A renormalized lower bound for the spin-1 XYZ chain with single-ion anisotropy

Each site n ∈ ℤ has a spin Sₙ of length 1 (ħ = 1), and

H = Σₙ [−SˣₙSˣₙ₊₁ − 0.25 SʸₙSʸₙ₊₁ − 0.8 SᶻₙSᶻₙ₊₁ − (Sᶻₙ)²].

Bound the ground-state energy per site, e, by consistent marginals that a matrix-product tensor compresses.

Bounds are rounded outwards (lower ones down, upper ones up). Gaps come from the printed numbers.

Take the matrix-product state with A(+) = [[20, 0], [0, 5]], A(0) = [[0, 7], [7, 0]] and A(−) = [[1, 0], [0, 3]]. On the entries 11, 12, 22 of a symmetric M, its transfer map M → ΣAMAᵀ is [[401, 0, 49], [0, 152, 0], [49, 0, 34]], with leading eigenvalue 407.43. Contracting with the fixed point [[0.884, 0], [0, 0.116]] (shown rounded) on both sides gives ⟨SˣₙSˣₙ₊₁⟩ = 0.1411, ⟨SʸₙSʸₙ₊₁⟩ = −0.1019, ⟨SᶻₙSᶻₙ₊₁⟩ = 0.9428 and ⟨(Sᶻₙ)²⟩ = 0.9690, so e ≤ −1.8388. Bond dimension χ = 32 gives e ≤ −1.840639. The best product state found has −1.800000, which puts the correlation energy at about 0.040639. Gaps to −1.840639, in brackets below, are fractions of that.

Minimizing the energy over density matrices of a window whose left and right marginals agree gives e ≥ −1.983 on 2 sites (350%), −1.876 on 3 (87%), −1.852 on 4 (28%) and −1.8446 on 5 (9.7%), the last in 1 s.

Beyond four sites, keep only ω = (1⊗W⊗1)ρ(1⊗W⊗1)ᵀ, of side 9χ², where W sends the inner spins to the product of their matrices: ++ → [[400, 0], [0, 25]], +0 → [[0, 140], [35, 0]], +− → [[20, 0], [0, 15]], 0+ → [[0, 35], [140, 0]], 00 → [[49, 0], [0, 49]], 0− → [[0, 21], [7, 0]], −+ → [[20, 0], [0, 15]], −0 → [[0, 7], [21, 0]], −− → [[1, 0], [0, 9]], and so on. If R and L multiply in one more spin's matrix on the right and on the left, the next length's ω′ ⪰ 0 has tr_right ω′ = (1⊗R)ω(1⊗R)ᵀ and tr_left ω′ = (L⊗1)ω(L⊗1)ᵀ. The state is also averaged over the rotation by π about z and the rotation by π about x, which the four-site ρ must respect. The true state meets all these conditions whatever the tensor, so each entry below is a lower bound on e. A column ends when it stalls, closes the gap or grows costly.

sites | side of ρ | the tensor above | a χ = 3 tensor with energy −1.840611
6 | 729 | −1.8423 (4.1%), 0.3 s | −1.8421 (3.6%), 2 s
8 | 6561 | −1.84123 (1.5%), 0.3 s | −1.84087 (0.57%), 4 s
12 | 3¹² | −1.84105 (1.0%), 0.7 s | −1.840675 (0.089%), 8 s
16 | 3¹⁶ | −1.84104 (0.99%), 1 s | −1.840670 (0.076%), 16 s
24 | 3²⁴ | not run | −1.840670 (0.076%), 24 s

Compression leaves a gap of 0.000031 at best in this table, 128 times smaller than the 0.003961 of five full sites. A random χ = 2 tensor gives −1.8421 (3.6%) on 12 sites. Altogether −1.840670 ≤ e ≤ −1.840639. The lower bound comes from the table's entry for 24 sites and χ = 3, and the upper from the state with χ = 32, by separate certificates that are not printed.

uncertified mean | optimum on 24 sites, χ = 3 | a trial state of large χ
SˣₙSˣₙ₊₁ | 0.1308 | 0.1304
SʸₙSʸₙ₊₁ | −0.0954 | −0.0952
SᶻₙSᶻₙ₊₁ | 0.9502 | 0.9505
(Sᶻₙ)² | 0.9736 | 0.9737